Two electrons on a sphere around a magnetic monopole, between two solvable couplings

Two electrons on a sphere that is pierced evenly by six flux quanta have H = ½(π₁² + π₂²) + V, with V = 50/r along the chord r, for unit radius. For a radius of 50 bohr the energy is E/2500 hartree. The π are kinetic momenta, every Landau level is kept, and there is no Zeeman term. E is the lowest level with total angular momentum 0, whose states are spatially symmetric.

Bounds are rounded outwards (lower ones down, upper ones up), and λ's fraction of the way between the solvable couplings is rounded down. Relative errors come from the printed numbers.

Write the state as f(r) times the free state in the lowest Landau level. On f, H = 3 + K + V, and means ⟨…⟩ have the weight r¹³ on [0, 2]. Here Krᵏ = ¼k(k + 14) rᵏ − k(k + 12) rᵏ⁻². With V = λ/r and ε = E − 3, f = Σcₖrᵏ needs k(k + 12)cₖ = λcₖ₋₁ + [¼(k − 2)(k + 12) − ε]cₖ₋₂, with c₀ = 1.

To end at degree 5 the series needs ε = 95/4, and then c₁ = (1/13)λ, c₂ = −95/112 + (1/364)λ², c₃ = −(695/13104)λ + (1/16380)λ³, c₄ = 855/4096 − (631/419328)λ² + (1/1048320)λ⁴, c₅ = (531473/57028608)λ − (39/1523200)λ³ + (1/89107200)λ⁵ and c₆ = −2185/196608 + (1024915/6159089664)λ² − (1583/5499187200)λ⁴ + (1/9623577600)λ⁶. The largest zero of c₆, λ ≈ 44.6547, gives the nodeless ground state f ≈ 1 + 3.435r + 4.630r² + 3.068r³ + 1.001r⁴ + 0.1289r⁵.

To end at degree 6 the series needs ε = 30, and then c₁ = (1/13)λ, c₂ = −15/14 + (1/364)λ², c₃ = −(25/364)λ + (1/16380)λ³, c₄ = 165/448 − (47/23296)λ² + (1/1048320)λ⁴, c₅ = (1809/99008)λ − (1073/29702400)λ³ + (1/89107200)λ⁵, c₆ = −55/1344 + (701/1782144)λ² − (157/356428800)λ⁴ + (1/9623577600)λ⁶ and c₇ = −(184295/158016768)λ + (97/20837376)λ³ − (1/260467200)λ⁵ + (1/1279935820800)λ⁷. The largest zero of c₇, λ ≈ 56.5309, gives likewise f ≈ 1 + 4.349r + 7.708r² + 7.147r³ + 3.663r⁴ + 0.9857r⁵ + 0.1090r⁶.

ε(λ) is concave, being a minimum of linear functions, and λ = 50 lies at least 0.45008 of the way from 44.6547 to 56.5309, so ε ≥ 95/4 + 0.45008 × 25/4 ≥ 26.5630. The two exact states, used as trial states, give the tangents 95/4 + 5.3453 × 0.52713 ≤ 26.5677 and 30 − 6.5309 × 0.52545 ≤ 26.5684, whose slopes are their means of 1/r.

At λ = 50 itself, take ε = 26.53, the best from a scan, and stop at degree 6, working with exact coefficients and rounding only for display:
f ≈ 1 + (50/13)r + 5.9206r² + 4.6315r³ + 1.9041r⁴ + 0.36923r⁵ + 0.020550r⁶
(K + V − 26.53)f ≈ 0.001039r⁵ + 0.07131r⁶.
Both are positive, so Barta gives ε ≥ 26.53.
With 26.84 and degree 5:
f ≈ 1 + (50/13)r + 5.9096r² + 4.5927r³ + 1.8484r⁴ + 0.32599r⁵
(K + V − 26.84)f ≈ −0.04032r⁴ − 1.007r⁵.
Their signs differ everywhere, so the mean energy is lower and ε ≤ 26.84.

⟨Krᵏ⟩ = 0 and ⟨r⟩ = 28/15 give ⟨r²⟩ = 7/2, ⟨r³⟩ = 112/17, ⟨r⁴⟩ = 112/9, ⟨r⁵⟩ = 448/19, ⟨r⁶⟩ = 224/5, ⟨r⁷⟩ = 256/3 and ⟨r⁸⟩ = 1792/11, and so on. So Barta's unrounded f has ⟨f²⟩ ≈ 8875.9, mean 26.53 + 0.0355143894 and variance 2.1483×10⁻⁵. The series ends at degree 7 with one change of sign at λ ≈ 48.80, where the second level is therefore at least 147/4, and it rises with λ, so Temple subtracts 2.1483×10⁻⁵/(147/4 − 26.5655143894).

Against the estimate ε ≈ 26.56551242 from 14 powers:
method | ε | relative error
chord | ≥ 26.5630 | 0.0095%
series of degree 6 | ≥ 26.53 | 0.13%
Temple | ≥ 26.56551228 | 5.3×10⁻⁷%
better tangent | ≤ 26.5677 | 0.0082%
series of degree 5 | ≤ 26.84 | 1.0%
mean of Barta's f | ≤ 26.5655144 | 7.5×10⁻⁶%
Hence 29.56551228 ≤ E ≤ 29.5655144.